Metropolis dynamics of an Ising chain with second-neighbour coupling

Each site of an infinite chain has a spin + or −. A configuration's weight has a factor 2 for each pair of equal neighbours, 3/2 for each equal pair at distance 2 and 2 for each + spin. Each site flips at the rate min(1, new weight/old weight). Bound the generator's gap Δ in equilibrium.

All bounds are rounded outwards (lower ones down, upper ones up), and the certificate's g − Σa is rounded down. The percentage width comes from the printed bounds, as does the percentage after “at least”, which is rounded down.

Minus the generator is H = Σhᵢ, where hᵢ flips site i (the dot), and is a projector times the sum g of its two rates:
context | + → − | − → + | g
++·++ | 1/18 | 1 | 19/18
++·+− −+·++ | 1/8 | 1 | 9/8
++·−+ +−·++ | 2/9 | 1 | 11/9
++·−− +−·+− −+·−+ −−·++ | 1/2 | 1 | 3/2
+−·−+ | 8/9 | 1 | 17/9
+−·−− −−·−+ | 1 | 1/2 | 3/2
−+·+− | 9/32 | 1 | 41/32
−+·−− −−·+− | 1 | 8/9 | 17/9
−−·−− | 1 | 2/9 | 11/9

Path coupling gives Δ ≥ κ if a one-site difference between two copies always heals faster, by κ, than it spreads. It spreads to a neighbour at the difference of that neighbour's two flip rates. The worst contexts, one for each net rate:
context | healing rate | spreading rates at offsets −2,−1,1,2 | net
−−−−·−−−− | 11/9 | 5/18, 2/3, 2/3, 5/18 | −2/3
−−++·++−− | 19/18 | 1/2, 3/8, 3/8, 1/2 | −25/36
+−−−·++−− | 3/2 | 1/2, 1/2, 23/32, 1/2 | −23/32
+−−−·−−−− | 11/9 | 1/2, 2/3, 2/3, 5/18 | −8/9
+−−−·−−−+ | 11/9 | 1/2, 2/3, 2/3, 1/2 | −10/9
So it fails.

On 2 free sites (in parentheses) between fixed ones, the slowest blocks of H are
++(++,+−,−+,−−)++: [[2,−1,−1,0], [−18,22,0,−4], [−18,0,22,−4], [0,−18,−18,36]]/18, characteristic polynomial x(9x − 11)(81x² − 270x + 182), eigenvalues 0, (15 − √43)/9, 11/9, (15 + √43)/9
++(++,+−,−+,−−)+− (and 1 more with this spectrum): [[13,−9,−4,0], [−72,88,0,−16], [−72,0,108,−36], [0,−72,−72,144]]/72, characteristic polynomial x(1296x³ − 6354x² + 9367x − 4263), eigenvalues 0, 0.935, 1.34, 2.63
++(++,+−,−+,−−)−+ (and 1 more with this spectrum): [[25,−16,−9,0], [−72,108,0,−36], [−72,0,136,−64], [0,−72,−72,144]]/72, characteristic polynomial x(1296x³ − 7434x² + 12631x − 6405), eigenvalues 0, 0.952, 1.66, 3.12
−+(++,+−,−+,−−)+−: [[2,−1,−1,0], [−8,12,0,−4], [−8,0,12,−4], [0,−8,−8,16]]/8, characteristic polynomial x(2x − 3)(8x² − 30x + 21), eigenvalues 0, (15 − √57)/8, 3/2, (15 + √57)/8

On 3 free sites, the slowest blocks of H are
+−(+++,++−,+−+,+−−,−++,−+−,−−+,−−−)−+: [[209,−64,−81,0,−64,0,0,0], [−288,720,0,−288,0,−144,0,0], [−288,0,800,−256,0,0,−256,0], [0,−256,−288,832,0,0,0,−288], [−288,0,0,0,720,−144,−288,0], [0,−288,0,0,−288,864,0,−288], [0,0,−288,0,−256,0,832,−288], [0,0,0,−144,0,−64,−144,352]]/288, eigenvalues 0, 0.697, (97 − √1201)/36, 1.97, 2.05, …
−−(+++,++−,+−+,+−−,−++,−+−,−−+,−−−)−−: [[369,−144,−81,0,−144,0,0,0], [−288,864,0,−288,0,−288,0,0], [−288,0,864,−288,0,0,−288,0], [0,−256,−144,688,0,0,0,−288], [−288,0,0,0,864,−288,−288,0], [0,−256,0,0,−256,800,0,−288], [0,0,−144,0,−256,0,688,−288], [0,0,0,−64,0,−64,−64,192]]/288, eigenvalues 0, 0.692, (97 − √1273)/36, 1.96, 2.04, …

A short certificate, checked exactly, is M = 0.5{h₁,h₂} + 0.5{h₂,h₃} + {h₁,h₃} + ΣᵢΣ_P aᵢ(P) g(P) Pᵢ ≥ 0, where h = Σg(P) P, with one projector P for each context:
context | g | a₁, a₂, a₃ | g − Σa
++·++ | 19/18 | 0.3, 0.2, 0.28 | 0.275
++·+− | 9/8 | 0.15, 0.35, 0.35 | 0.275
++·−+ | 11/9 | 0.3, 0.28, 0.37 | 0.272
++·−− | 3/2 | 0.15, 0.5, 0.58 | 0.27
+−·++ | 11/9 | 0.4, 0.3, 0.25 | 0.272
+−·+− | 3/2 | 0.15, 0.55, 0.53 | 0.27
+−·−+ | 17/9 | 0.8, 0, 0.81 | 0.278
+−·−− | 3/2 | 0.4, 0, 0.83 | 0.27
−+·++ | 9/8 | 0.36, 0.4, 0.09 | 0.275
−+·+− | 41/32 | 0.1, 0.8, 0.11 | 0.27125
−+·−+ | 3/2 | 0.6, 0.55, 0.08 | 0.27
−+·−− | 17/9 | 0.62, 0.65, 0.34 | 0.278
−−·++ | 3/2 | 0.55, 0.5, 0.18 | 0.27
−−·+− | 17/9 | 0.35, 0.65, 0.61 | 0.278
−−·−+ | 3/2 | 0.83, 0.02, 0.38 | 0.27
−−·−− | 11/9 | 0.41, 0.2, 0.34 | 0.272
The anticommutators have total weight 1 at each distance up to 2, as in H², and farther terms commute and have products ≥ 0. So the translates of M add up to at most H² − 0.27H, and Δ ≥ 0.27.

The transfer matrix on ++, +−, −+, −− is [[12,2,0,0], [0,0,6,4], [8,3,0,0], [0,0,4,6]]/2. From 2x⁴ − 18x³ + 27x² + 45x − 50 = 0 its top eigenvalue is 6.467, with left vector (1, 0.1817, 0.1167, 0.1048) and right (1, 0.4669, 0.7268, 0.4193). Unrounded, these give P(+++) = 0.7645, P(++−) = 0.0595, P(+−+) = 0.0505, P(+−−) = 0.0194, P(−++) = 0.0595, P(−+−) = 0.0104, P(−−+) = 0.0194, P(−−−) = 0.0168.

Upper bounds. A test function Σₓe^(ikx)uₓ gives Δ ≤ f/S, its Dirichlet form over its variance, per site. Below, [w] is 1 where the string w occurs and 0 elsewhere. For u = spin at k = 0, f sums probability × rate × |change|² over one direction of each move that contributes: +(−→+)+ 0.0505 × 1 × 4; ++(−→+)− 0.0165 × 1 × 4; −+(−→+)−+ 0.00155 × 1 × 4; −+(−→+)−− 0.00134 × 8/9 × 4; +−(−→+)+ 0.0104 × 1 × 4; +−(−→+)−+ 0.00483 × 1 × 4; +−(−→+)−− 0.00418 × 1/2 × 4; −−(−→+)++ 0.00767 × 1 × 4; −−(−→+)+− 0.00134 × 8/9 × 4; −−(−→+)−+ 0.00418 × 1/2 × 4; −−(−→+)−− 0.00362 × 2/9 × 4. S is the Fourier sum of the covariances at all distances, and both come from unrounded values. The best few distinct bounds from each length of string, with k the best multiple of π/2 or π/3 for each u:
u | mean | covariance at distance 0, 1, … | k | S | f | Δ ≤
spin | 0.788 | 0.379, 0.0998, 0.0638 | 0 | 0.8097 | 0.3953 | 0.489
[++] | 0.824 | 0.145, 0.0855, 0.0304 | 0 | 0.4352 | 0.2405 | 0.553
[−−] | 0.0362 | 0.0349, 0.0155, 0.00648 | 0 | 0.0906 | 0.0778 | 0.859
[+++] | 0.764 | 0.180, 0.125, 0.0736 | 0 | 0.6795 | 0.4144 | 0.610
[−−−] | 0.0168 | 0.0165, 0.00751, 0.00333 | 0 | 0.0435 | 0.0465 | 1.07
[++++] | 0.709 | 0.206, 0.155, 0.107, 0.0634 | 0 | 0.946 | 0.628 | 0.664
Optimizing u on 3, 4, 5, 7, 9 sites (4, 8, 16, 64, 256 parameters, 0.6 s) gives Δ ≤ 0.487, 0.482, 0.480, 0.479, 0.479 at k = 0.

Lower bounds. Let εₘ be the least nonzero level of m consecutive terms with the worst fixed boundary. Terms more than 2 apart commute, so their products are ≥ 0, and ‖h‖ ≤ 17/9. Squaring the block and adding its translates, as Knabe did, then gives Δ ≥ (mεₘ − 2² × 17/9)/(m − 2), which no length below makes positive. More flexibly, a semidefinite program makes Σᵢⱼhᵢhⱼ/(m − |i − j|) − γΣhᵢ/m + Y⊗1 − 1⊗Y ≥ 0 on the block, where Y acts on the excited states of m − 1 terms, within each class of strings that they connect. Over all translates Y cancels and only distant products are missing, so H² ≥ γH and Δ ≥ γ.
m | largest matrix | εₘ ≥ | that boundary | unknowns in Y | γ | seconds
3 | 8 | 0.6922 | −−…−− | 96 | 0.289 | 0.1
4 | 16 | 0.5376 | −−…−− | 448 | 0.377 | 0.2
5 | 32 | 0.4671 | −−…−− | 1920 | 0.432 | 2
6 | 64 | 0.4376 | −−…−− | 7936 | 0.462 | 77
7 | 128 | 0.4278 | −−…−− | – | not run | 0.1
8 | 256 | 0.4272 | −−…−− | – | not run | 0.8

What mattered at m = 5. Each version of that inequality is limited by a worst block state (uncertified), whose products at distance 0, 1, … add up to about the best γ, in units of its energy. With Y = 0 it has 11, 23, 32, 23, 11% of its energy on successive terms, whereas Y forces equal shares.
version | % of its energy in the leading contexts | products by distance | γ
Y = 0 | −−·−−: 19, ++·−−: 16, −−·++: 16, −+·−−: 8, the rest: 41 | 1.448, −0.895, −0.442, 0.009, 0.001 | 0.120
no products beyond distance 2 | ++·−−: 14, −−·++: 14, −−·−−: 13, ++·++: 7, the rest: 52 | 1.404, −0.733, −0.357 | 0.314
full | ++·++: 21, ++·−−: 12, −−·++: 12, ++·+−: 8, the rest: 47 | 1.328, −0.625, −0.307, 0.023, 0.013 | 0.432

So 0.462 ≤ Δ ≤ 0.479, a width of 3.5% of the upper bound. The level ε₈ ≤ 0.4273, with 4, 10, 16, 20, 20, 16, 10, 4% of its energy on successive terms, lies at least 7.5% below Δ: the ends put it inside the bulk gap.